From DQG towards DQG+T1+T2, one inequality at a time: doublet BeAl, (5e, 8o)

The bond length is set to 2.43 Å. H is the Coulomb Hamiltonian of 5 electrons in the 8 natural orbitals of a ²B₂ CASSCF/def2-TZVP solution, with 6 inner orbitals (4 a₁, 1 b₁, 1 b₂) kept full. This finite model is defined by its integrals in double precision, and its lower bounds say nothing about the continuum.

Orbitals (C2v labels; main atomic weights):
1 (a₁): σ; Al 3s 76%, Be 2s 19%
2 (a₁): mixed σ; Be 2s 54%, Al 3p 25%
3 (b₂): π; Al 3p 78%, Be 2p 21%
4 (a₁): σ; Al 3p 48%, Be 2p 33%
5 (b₁): π; Al 3p 56%, Be 2p 40%
6 (b₂): π*; Be 2p 75%, Al 3p 22%
7 (b₁): π*; Be 2p 56%, Al 3p 38%
8 (a₁): σ*; Be 2p 47%, Al 3p 20%, non-valence 24%

The determinant Φ with occupations |22100000⟩ and unpaired spins up lies at −256.4405 hartree. E is H's lowest doublet eigenvalue, in millihartree (mEh) from there, and −E will be called the correlation energy. Starting from the DQG lower bound, how much does each short violated inequality of type T1 or T2 buy?

Energy bounds are rounded outwards (lower ones down, upper ones up). The gaps and percentages that follow come from the printed numbers.

⟨H⟩ is linear in the one- and two-electron density matrices (the moments), so its minimum under conditions that every state obeys is a lower bound, here certified in interval arithmetic. The minimizing moments are called the optimum. With annihilators a, occupations n = a†a and their total N, ⟨B†B⟩ ≥ 0 for any linear combination B of monomials aa (D), a†a† (Q) or a†a (G). For aaa (T1) or a†aa (T2), the three-electron terms cancel in ⟨B†B + BB†⟩ ≥ 0. With S_z = S = 1/2, the sum rules are ⟨X(N↑ − 3)⟩ = ⟨X(N↓ − 2)⟩ = ⟨XS₊⟩ = 0 for X = 1 or a†a.

Full CI (252 ²B₂ functions) gives a state Ψ with the leading weights |22100000⟩ 0.842, |20120000⟩ 0.052, |21010100⟩ 0.018, |11101010⟩ 0.016, |20102000⟩ 0.0099, |11110001⟩ 0.0096 and occupations 1.925, 1.780, 0.983, 0.145, 0.057, 0.050, 0.037, 0.023. Another doublet lies only about 26 mEh higher, so an optimum may resemble a mixture of states more than Ψ. Ψ proves E ≤ −77.414 and is numerically exact, so a lower bound's gap to that is its own slack. DQG gives E ≥ −93.09, a gap of 20% of the correlation energy, and DQG+T1+T2 gives E ≥ −78.412 (1.3%, in 6.3 s). Each step below finds a few monomials that expose a violation in the last optimum, imposes the condition on all their combinations (a small block of its matrix), and minimizes again. Progress is given as a share of the way from DQG to DQG+T1+T2. Moments are uncertified, and those of the DQG optimum include the occupations 1.889, 1.740, 0.899, 0.220, 0.101, 0.070, 0.048, 0.033.

Step 1. The optimum violates T2 on orbitals 1 [σ] and 2 [mixed σ]. For B = a†₁↓a₂↑a₁↑ (braces are anticommutators), {B†, B} = n₁↑(1−n₁↓)n₂↑ + (1−n₁↑)n₁↓(1−n₂↑) = n₁↓ − n₁↑n₁↓ + n₁↑n₂↑ − n₁↓n₂↑ has the mean 0.008 in Ψ, but −0.008 in that optimum. Then E ≥ −93.01, up by 0.08, and 0.5% of the way.

Step 2. The optimum violates T2 on orbitals 3 [π] and 6 [π*]. Take B₁ = a†₃↓a₆↑a₃↑ and B₂ = a†₆↓a₆↑a₃↑.
rounded mean of | Ψ | after step 1
{B₁†, B₁} = n₃↑(1−n₃↓)n₆↑ + (1−n₃↑)n₃↓(1−n₆↑) = n₃↓ − n₃↑n₃↓ + n₃↑n₆↑ − n₃↓n₆↑ | 0.012 | 0.003
{B₂†, B₂} = n₃↑n₆↑(1−n₆↓) + (1−n₃↑)(1−n₆↑)n₆↓ | 0.010 | 0.001
{B₁†, B₂} = −[n₃↑n₆↑ − (1−n₃↑)(1−n₆↑)]a†₆↓a₃↓ = (1 − n₃↑ − n₆↑)a†₆↓a₃↓ | −0.004 | −0.011
In the last column the cross term's size exceeds the Cauchy–Schwarz limit √(0.003×0.001) = 0.002. For B = B₁ + B₂, ⟨B†B + BB†⟩ = 0.003 + 0.001 − 2×0.011 = −0.018, against 0.014 in Ψ. Then E ≥ −92.91, up by 0.10, and 1.2% of the way.

Step 3. The optimum violates T2 on orbitals 1 [σ], 2 [mixed σ] and 4 [σ]. Take B₁ = a†₁↓a₄↑a₂↑ and B₂ = a†₁↓a₂↑a₁↑.
rounded mean of | Ψ | after step 2
{B₁†, B₁} = (1−n₁↓)n₂↑n₄↑ + n₁↓(1−n₂↑)(1−n₄↑) = n₁↓ − n₁↓n₂↑ − n₁↓n₄↑ + n₂↑n₄↑ | 0.029 | 0.003
{B₂†, B₂} = n₁↑(1−n₁↓)n₂↑ + (1−n₁↑)n₁↓(1−n₂↑) | 0.008 | 0.000
{B₁†, B₂} = −[(1−n₁↓)n₂↑ − n₁↓(1−n₂↑)]a†₄↑a₁↑ = (n₁↓ − n₂↑)a†₄↑a₁↑ | 0.002 | 0.007
In the last column B₂ has a mean square of about zero, which by Cauchy–Schwarz leaves no room for such a cross term. For B = B₁ − B₂, ⟨B†B + BB†⟩ = 0.003 + 0.000 − 2×0.007 = −0.011, against 0.033 in Ψ. Then E ≥ −92.84, up by 0.07, and 1.7% of the way.

Step 4. The optimum violates T2 on orbitals 2 [mixed σ], 3 [π], 4 [σ] and 6 [π*]. Take B₁ = a†₂↓a₆↑a₄↑ and B₂ = a†₄↓a₄↑a₃↑.
rounded mean of | Ψ | after step 3
{B₁†, B₁} = (1−n₂↓)n₄↑n₆↑ + n₂↓(1−n₄↑)(1−n₆↑) = n₂↓ − n₂↓n₄↑ − n₂↓n₆↑ + n₄↑n₆↑ | 0.871 | 0.818
{B₂†, B₂} = n₃↑n₄↑(1−n₄↓) + (1−n₃↑)(1−n₄↑)n₄↓ | 0.018 | 0.011
{B₁†, B₂} = [n₄↑ + (1−n₄↑)]a†₄↓a†₆↑a₃↑a₂↓ = a†₄↓a†₆↑a₃↑a₂↓ | 0.102 | 0.114
In the last column the cross term's size exceeds the Cauchy–Schwarz limit √(0.818×0.011) = 0.095. For B = B₁ − 6B₂, ⟨B†B + BB†⟩ = 0.818 + 36×0.011 − 12×0.114 = −0.154, against 0.295 in Ψ. Then E ≥ −92.84, with no visible gain.

Step 5. The optimum violates T2 on orbitals 1 [σ], 2 [mixed σ] and 4 [σ]. Take B₁ = a†₁↓a₄↑a₁↑ and B₂ = a†₁↓a₄↑a₂↑.
rounded mean of | Ψ | after step 4
{B₁†, B₁} = n₁↑(1−n₁↓)n₄↑ + (1−n₁↑)n₁↓(1−n₄↑) = n₁↓ − n₁↑n₁↓ + n₁↑n₄↑ − n₁↓n₄↑ | 0.0127 | 0.0085
{B₂†, B₂} = (1−n₁↓)n₂↑n₄↑ + n₁↓(1−n₂↑)(1−n₄↑) | 0.0292 | 0.0042
{B₁†, B₂} = [(1−n₁↓)n₄↑ − n₁↓(1−n₄↑)]a†₁↑a₂↑ = −(n₁↓ − n₄↑)a†₁↑a₂↑ | −0.0046 | −0.0098
In the last column the cross term's size exceeds the Cauchy–Schwarz limit √(0.0085×0.0042) = 0.0060. For B = B₁ + B₂, ⟨B†B + BB†⟩ = 0.0085 + 0.0042 − 2×0.0098 = −0.0069, against 0.0327 in Ψ. Then E ≥ −92.83, up by 0.01, and 1.8% of the way.

Step 6. The optimum violates T2 on orbitals 1 [σ], 2 [mixed σ] and 5 [π]. Take B₁ = a†₂↓a₅↑a₁↑ and B₂ = a†₁↓a₅↑a₁↑.
rounded mean of | Ψ | after step 5
{B₁†, B₁} = n₁↑(1−n₂↓)n₅↑ + (1−n₁↑)n₂↓(1−n₅↑) = n₂↓ − n₁↑n₂↓ + n₁↑n₅↑ − n₂↓n₅↑ | 0.0200 | 0.0155
{B₂†, B₂} = n₁↑(1−n₁↓)n₅↑ + (1−n₁↑)n₁↓(1−n₅↑) | 0.0146 | 0.0039
{B₁†, B₂} = −[n₁↑n₅↑ − (1−n₁↑)(1−n₅↑)]a†₁↓a₂↓ = (1 − n₁↑ − n₅↑)a†₁↓a₂↓ | −0.0061 | −0.0119
In the last column the cross term's size exceeds the Cauchy–Schwarz limit √(0.0155×0.0039) = 0.0078. For B = B₁ + B₂, ⟨B†B + BB†⟩ = 0.0155 + 0.0039 − 2×0.0119 = −0.0044, against 0.0224 in Ψ. Then E ≥ −92.82, up by 0.01, and 1.8% of the way.

Step 7. The optimum violates T2 on orbitals 1 [σ], 2 [mixed σ], 5 [π] and 7 [π*]. Take B₁ = a†₅↓a₇↑a₁↑ and B₂ = a†₇↓a₇↑a₂↑.
rounded mean of | Ψ | after step 6
{B₁†, B₁} = n₁↑(1−n₅↓)n₇↑ + (1−n₁↑)n₅↓(1−n₇↑) = n₅↓ − n₁↑n₅↓ + n₁↑n₇↑ − n₅↓n₇↑ | 0.0132 | 0.0181
{B₂†, B₂} = n₂↑n₇↑(1−n₇↓) + (1−n₂↑)(1−n₇↑)n₇↓ | 0.0081 | 0.0050
{B₁†, B₂} = −[n₇↑ + (1−n₇↑)]a†₁↑a†₇↓a₅↓a₂↑ = −a†₁↑a†₇↓a₅↓a₂↑ | 0.0093 | 0.0136
In the last column the cross term's size exceeds the Cauchy–Schwarz limit √(0.0181×0.0050) = 0.0095. For B = B₁ − 2B₂, ⟨B†B + BB†⟩ = 0.0181 + 4×0.0050 − 4×0.0136 = −0.0163, against 0.0084 in Ψ. Then E ≥ −92.80, up by 0.02, and 2.0% of the way.

Step 8. The optimum violates T2 on orbitals 3, 5 [π] and 7 [π*]. Take B₁ = a†₇↓a₇↑a₃↑ and B₂ = a†₅↓a₅↑a₃↑.
rounded mean of | Ψ | after step 7
{B₁†, B₁} = n₃↑n₇↑(1−n₇↓) + (1−n₃↑)(1−n₇↑)n₇↓ = n₇↓ + n₃↑n₇↑ − n₃↑n₇↓ − n₇↑n₇↓ | 0.0101 | 0.0144
{B₂†, B₂} = n₃↑n₅↑(1−n₅↓) + (1−n₃↑)(1−n₅↑)n₅↓ | 0.0101 | 0.0065
{B₁†, B₂} = [n₃↑ + (1−n₃↑)]a†₅↓a†₇↑a₇↓a₅↑ = a†₅↓a†₇↑a₇↓a₅↑ | −0.0096 | −0.0127
In the last column the cross term's size exceeds the Cauchy–Schwarz limit √(0.0144×0.0065) = 0.0097. For B = B₁ + B₂, ⟨B†B + BB†⟩ = 0.0144 + 0.0065 − 2×0.0127 = −0.0045, against 0.0010 in Ψ. Then E ≥ −92.79, up by 0.01, and 2.0% of the way.

Some later steps, taken in the same way:
step | type | the block's lowest eigenvalue | E ≥ | of the way | gap over −E
10 | T2 | −0.0049 | −92.72 | 2.5% | 20%
15 | T2 | −0.0033 | −92.58 | 3.5% | 20%
20 | T2 | −0.0023 | −92.51 | 4.0% | 20%
30 | T2 | −0.0011 | −92.28 | 5.5% | 19%
40 | T2 | −0.0015 | −92.18 | 6.2% | 19%

At step 10, withdrawing the block of step 1, 2, 3, 4, 5, 6, 7 or 8 would cost under 0.01, 0.11, 0.02, under 0.01, under 0.01, under 0.01, 0.03 or under 0.01 mEh. After step 40, the whole matrices still have an eigenvalue of −0.016 in T1 and −0.031 in T2.